Frustrating spins 1 and 3/2 on a pair of butterflies sharing a body site

Sites 1, 3 have spin s = 1; sites 2, 4, 5, 6, 7 have spin s = 3/2. H = Σ J Sᵢ·Sⱼ over 10 bonds:
J = 1 on 1–4, 1–5, 2–4, 2–5, 2–6, 2–7, 3–6, 3–7
J = x on 1–2, 2–3
As x rises from 0, bound the first point x* at which the ground state's total spin changes.

Bounds are rounded outwards (lower ones down, upper ones up), and the intercepts and slopes of the states' lines are rounded up. Percentages come from the printed bounds.

Write H = A + xB. For x ≤ 0, Lieb–Mattis applies to the sublattices {1,2,3} and {4,5,6,7}, of spins 2×1 + 3/2 = 7/2 and 4×3/2 = 6, so S = 5/2. Let E be the lowest energy with S = 5/2, and F that of the other 9 sectors. Certified diagonalization (<0.1 s) gives, at x = 0:
S | multiplets | energy ≥ | slope ⟨B⟩ ≤
1/2 | 144 | −14.528 | 2.355
3/2 | 244 | −16.355 | 2.575
5/2 | 276 | −18.181 | 2.791
7/2 | 246 | −15.877 | 2.551
9/2 | 180 | −13.031 | 1.988
11/2 | 109 | −9.502 | 1.398
The 4 sectors left out have energy ≥ −5.362.

Split B into solvable pieces, with S(…) summing spins:
  S₂·S(1,3) ≥ −(3/2)×(2 + 1) = −4.5
So B ≥ −4.5. By Weyl, F ≥ −16.355 − 4.5x while E's state at x = 0 gives E ≤ −18.18 + 2.791x, so x* ≥ 1.825/7.291 ≥ 0.250.

E and F are concave, so they lie above their chords and below their states' lines ⟨A⟩ + x⟨B⟩. The spin holds while one of E's lines is under F's chords, and has changed once one of F's lines is under E's chords. A coarse scan first finds the spin changed at x = 2, so start there.
x = 2: E ≥ −13.952 with line −12.718 − 0.616x, and F ≥ −14.137 (S = 9/2) with line −9.689 − 2.223x.
  −18.18 + 2.791x minus F's chord is −1.825 at 0 and 1.539 at 2, so x* ≥ 2×1.825/3.364 ≥ 1.08.
  −9.689 − 2.223x minus E's chord is 8.492 at 0 and −0.183 at 2, so x* ≤ 2×8.492/8.675 ≤ 1.96.
x = 1.5: E ≥ −14.369 with line −17.198 + 1.887x, and F ≥ −13.886 (S = 7/2) with line −13.661 − 0.149x.
  [0, 1.5] is safe: at worst, at 1.5, −14.367 < −13.886.
  −17.198 + 1.887x minus F's chord is −0.4815 at 1.5 and 0.713 at 2, so x* ≥ 1.5 + 0.5×0.4815/1.1945 ≥ 1.70.
  −9.689 − 2.223x minus E's chord is 1.3455 at 1.5 and −0.183 at 2, so x* ≤ 1.5 + 0.5×1.3455/1.5285 ≤ 1.95.
x = 1.8: E ≥ −13.958 with line −15.159 + 0.668x, and F ≥ −13.97 (S = 7/2) with line −13.269 − 0.388x.
  −15.159 + 0.668x minus F's chord is −0.271 at 1.5 and 0.0134 at 1.8, so x* ≥ 1.5 + 0.3×0.271/0.2844 ≥ 1.7858.
  −13.269 − 0.388x minus E's chord is 0.518 at 1.5 and −0.0094 at 1.8, so x* ≤ 1.5 + 0.3×0.518/0.5274 ≤ 1.7947.
x = 1.79: E ≥ −13.9646 with line −15.2654 + 0.7268x, and F ≥ −13.9655 (S = 7/2) with line −13.2809 − 0.3824x.
  −15.2654 + 0.7268x minus F's chord is −0.2892 at 1.5 and 0.001072 at 1.79, so x* ≥ 1.5 + 0.29×0.2892/0.290272 ≥ 1.7889.
  −13.2809 − 0.3824x minus E's chord is 0.5145 at 1.5 and −0.000796 at 1.79, so x* ≤ 1.5 + 0.29×0.5145/0.515296 ≤ 1.7896.

So 1.7889 ≤ x* ≤ 1.7896. The width is 0.039% of the lower end, and Weyl's bound reached 14% of that end. Classical spins start to cant near 1.20. Further diagonalization finds a ground state with S = 7/2 at x = 1.8; S = 9/2 at x = 2 and 3; S = 11/2 at x = 5 and 10.